Relaxation rate of a birth–death process with saturating self-activation

A count n = 0, 1, 2, … rises by one at rate b(n) = 8 + 2n/(n + 3) (inflow + saturating self-activation) and falls by one at rate d(n) = 0.1n(n − 1)(n − 2) + 4 min(n, 1) (three-body loss + service). Bound the generator's gap Δ, with no cut-off on n.

Bounds are rounded outwards (lower ones down, upper ones up), and the constant B in Hardy's inequality is rounded up. Percentages come from the printed bounds.

For any observable f, the differences f(n+1) − f(n) decay under a tridiagonal matrix whose row n is −d(n), a(n) = b(n) + d(n+1), −b(n+1). Constants drop out, so its lowest level is Δ. A positive trial vector with successive ratios v(n) gives Chen's Barta-type bound Δ ≥ inf κ(n), κ = a(n) − d(n)/v(n−1) − b(n+1)v(n).
With v = 1, κ = (3n⁴ + 18n³ + 15n² − 36n − 60)/[10(n + 3)(n + 4)] for n ≥ 1, and runs 3.5, −0.3, 0.4, 58/35, 3.49, 71/12, …. Its least value is at n = 1, and gives no bound.

From π(n+1)/π(n) = b(n)/d(n+1), the equilibrium π runs 0.0216, 0.0433, 0.0919, 0.1758, 0.2472, 0.2261, 0.1307, 0.0488, 0.0122, 0.0021, …, with median 4. Hardy's inequality gives Δ ≥ 1/(4B), where B is the largest product of a tail's probability and the resistance Σ1/(πb) between it and the median. From the unrounded π, the largest on each side are 0.0649 × 4.59 for n ≤ 1 and 0.420 × 0.442 for n ≥ 5. So Δ ≥ 1/(4 × 0.298) ≥ 0.838.

To force κ ≥ x, take p(n) = b(n+1)v(n) from the pivots p(n) = a(n) − x − b(n)d(n)/p(n−1):
n | b | d | a | p at x = 2.5, rounded down | at 2.51, up
0 | 8 | 0 | 12 | 9.5 | 9.49
1 | 8.5 | 4 | 12.5 | 6.42 | 6.41
2 | 8.8 | 4 | 13.4 | 5.41 | 5.4
3 | 9 | 4.6 | 15.4 | 5.24 | 5.23
4 | 64/7 | 6.4 | 134/7 | 5.47 | 5.45
5 | 9.25 | 10 | 25.25 | 5.83 | 5.77
6 | 28/3 | 16 | 103/3 | 6.21 | 5.95
7 | 9.4 | 25 | 47 | 6.65 | 5
8 | 104/11 | 37.6 | 3512/55 | 7.89 | −9.75
9 | 9.5 | 54.4 | 85.5 | 17.4 | –
10 | 124/13 | 76 | 1463/13 | – | –
As p(9) ≥ b(10), continue with v = 1. Then κ(10 + j) − 2.5 ≥ (3j⁴ + 138j³ + 2330j² + 16989j + 44530)/[10(j + 13)(j + 14)] ≥ 0, so Δ ≥ 2.5. The pivot −9.75 shows that a finite block has a level at or below 2.51, so Δ ≤ 2.51.

The same two tests, with x optimized:
pivots kept | tail v | Δ ≥ | Δ ≤ | width over the best upper bound | seconds
2 | 1 | 0.399 | 6.42 | 240% | 0.1
3 | 1 | 0.504 | 4.26 | 150% | 0.1
5 | 1 | 1.88 | 2.85 | 39% | 0.1
6 | 1 | 2.34 | 2.63 | 12% | 0.1
8 | 1 | 2.5012 | 2.5114 | 0.41% | 0.1
9 | 1 | 2.50470 | 2.50595 | 0.050% | 0.1
11 | 1 | 2.50510 | 2.50512 | <0.001% | 0.1

So 2.50510 ≤ Δ ≤ 2.50512, a width of under 0.001% of the upper bound. Hardy reaches 33% of that bound. The test function n has ⟨b⟩/Var n ≈ 9.10/2.71, about 1.34 times that bound (uncertified).